The fourth gap of the optical superlattice −0.6 cos 4x − 0.6 cos 6x

An atom on the infinite line has H = −d²/dx² + V with V = −0.6 cos 4x − 0.6 cos 6x, of period π, in recoil units. Bound the gap between bands 4 and 5.

Bounds are rounded outwards (lower ones down, upper ones up). Percentages, and bounds on the gap for this V, come from the printed numbers.

V is even, so by Floquet theory gap n lies between the levels aₙ and bₙ that grow out of cos nx and sin nx. Here they are a₄ and b₄, of period π. Adding the amplitudes gives V ≥ v = −1.2.

a₄ is the third level among 1, cos 2x, cos 4x, …, where
V × 1 = −0.6 cos 4x − 0.6 cos 6x
V cos 2x = −0.3 cos 2x − 0.3 cos 4x − 0.3 cos 6x − 0.3 cos 8x
V cos 4x = −0.3 − 0.3 cos 2x − 0.3 cos 8x − 0.3 cos 10x
V cos 6x = −0.3 − 0.3 cos 2x − 0.3 cos 10x − 0.3 cos 12x
V cos 8x = −0.3 cos 2x − 0.3 cos 4x − 0.3 cos 12x − 0.3 cos 14x
Twice the mean of f(H − E)g, for f and g up to cos 8x, is the matrix

  [−2E, 0, −0.6, −0.6, 0]
  [0, 3.7 − E, −0.3, −0.3, −0.3]
  [−0.6, −0.3, 16 − E, 0, −0.3]
  [−0.6, −0.3, 0, 36 − E, 0]
  [0, −0.3, −0.3, 0, 64 − E]

At E = 16.0168 its pivots in Gaussian elimination (exact in sign) are −32.0, −12.3, 0.00175, 19.8 and −1.59. As three are negative, min–max gives a₄ < 16.0168. On the omitted waves H − E ≥ q² + v − E, where q ≥ 10 is the wave number. So the Schur complement is at least the matrix minus Σ uuᵀ/(q² + v − E), with u each wave's column of couplings. For the lower bound take E = 16.0156:

omitted | u | denominator
cos 10x | (0, 0, −0.3, −0.3, 0) | 100 − 1.2 − 16.0156 = 82.7844
cos 12x | (0, 0, 0, −0.3, −0.3) | 144 − 1.2 − 16.0156 = 126.7844
cos 14x | (0, 0, 0, 0, −0.3) | 196 − 1.2 − 16.0156 = 178.7844

The entries that change are
(3, 3): −0.0156 − 0.09/82.7844 ≈ −0.0166872
(3, 4): 0 − 0.09/82.7844 ≈ −0.0010872
(4, 4): 19.9844 − 0.09/82.7844 − 0.09/126.7844 ≈ 19.9826030
(4, 5): 0 − 0.09/126.7844 ≈ −0.0007099
(5, 5): 47.9844 − 0.09/126.7844 − 0.09/178.7844 ≈ 47.9831867

The pivots become −32.0, −12.3, 0.00186, 19.8 and 1.54. As only two are negative, a₄ ≥ 16.0156.

b₄ is the second level among sin 2x, sin 4x, sin 6x, …, where
V sin 2x = 0.3 sin 2x + 0.3 sin 4x − 0.3 sin 6x − 0.3 sin 8x
V sin 4x = 0.3 sin 2x − 0.3 sin 8x − 0.3 sin 10x
V sin 6x = −0.3 sin 2x − 0.3 sin 10x − 0.3 sin 12x
V sin 8x = −0.3 sin 2x − 0.3 sin 4x − 0.3 sin 12x − 0.3 sin 14x
V sin 10x = −0.3 sin 4x − 0.3 sin 6x − 0.3 sin 14x − 0.3 sin 16x
Up to sin 10x the matrix is

  [4.3 − E, 0.3, −0.3, −0.3, 0]
  [0.3, 16 − E, 0, −0.3, −0.3]
  [−0.3, 0, 36 − E, 0, −0.3]
  [−0.3, −0.3, 0, 64 − E, 0]
  [0, −0.3, −0.3, 0, 100 − E]

At E = 16.0047 its pivots are −11.7, 0.00299, 20.0, 16.3 and −4.83. As two are negative, b₄ < 16.0047. For the lower bound take E = 16.0046:

omitted | u | denominator
sin 12x | (0, 0, −0.3, −0.3, 0) | 144 − 1.2 − 16.0046 = 126.7954
sin 14x | (0, 0, 0, −0.3, −0.3) | 196 − 1.2 − 16.0046 = 178.7954
sin 16x | (0, 0, 0, 0, −0.3) | 256 − 1.2 − 16.0046 = 238.7954

The entries that change are
(3, 3): 19.9954 − 0.09/126.7954 ≈ 19.99469
(3, 4): 0 − 0.09/126.7954 ≈ −0.00071
(4, 4): 47.9954 − 0.09/126.7954 − 0.09/178.7954 ≈ 47.99419
(4, 5): 0 − 0.09/178.7954 ≈ −0.00050
(5, 5): 83.9954 − 0.09/178.7954 − 0.09/238.7954 ≈ 83.99452

The pivots become −11.7, 0.00309, 20.0, 17.3 and 3.14. As only one is negative, b₄ ≥ 16.0046.

So 0.0109 ≤ a₄ − b₄ ≤ 0.0122. With other numbers of waves in each sector:

waves | b₄ | a₄ | uncertainty/gap | time
3 | [16.0045, 16.0077] | [16.0156, 16.0186] | 56% | 3 ms
4 | [16.0046, 16.0058] | [16.0156, 16.0186] | 38% | 3 ms
5 | [16.00464166, 16.00464176] | [16.0156, 16.0168] | 11% | 2 ms
6 | [16.00464166, 16.00464173] | [16.01567462, 16.01567470] | 0.0014% | 3 ms

The gap therefore lies in [0.01103289, 0.01103304]. Against a₄ ≈ 16.0156746, the upper bound from five waves, 16.0167430, is 0.0010684 too high and the lower one, 16.0156591, is 0.0000155 too low. Using the smallest denominator throughout would leave it 0.0000155 too low. Aronszajn's projection of V − v on the same waves leaves it 0.0000114 too low.

Perturbatively, a₄ − b₄ is about twice the amplitude for scattering from wave number −4 to 4. Keeping only forward steps:
−4 → 0 → 4: (−0.3)×(−0.3)/16 ≈ 0.00563
Twice that is about 0.0113, which is 1.02 times the true value.

Changing one amplitude:

amplitude of cos 6x | a₄ − b₄
0.6 | [0.0110, 0.0111]
0 | [0.0112, 0.0113]
−0.3 | [0.0111, 0.0112]
−0.6 | [0.0110, 0.0111]
−1.2 | [0.0104, 0.0105]
−1.8 | [0.00939, 0.00940]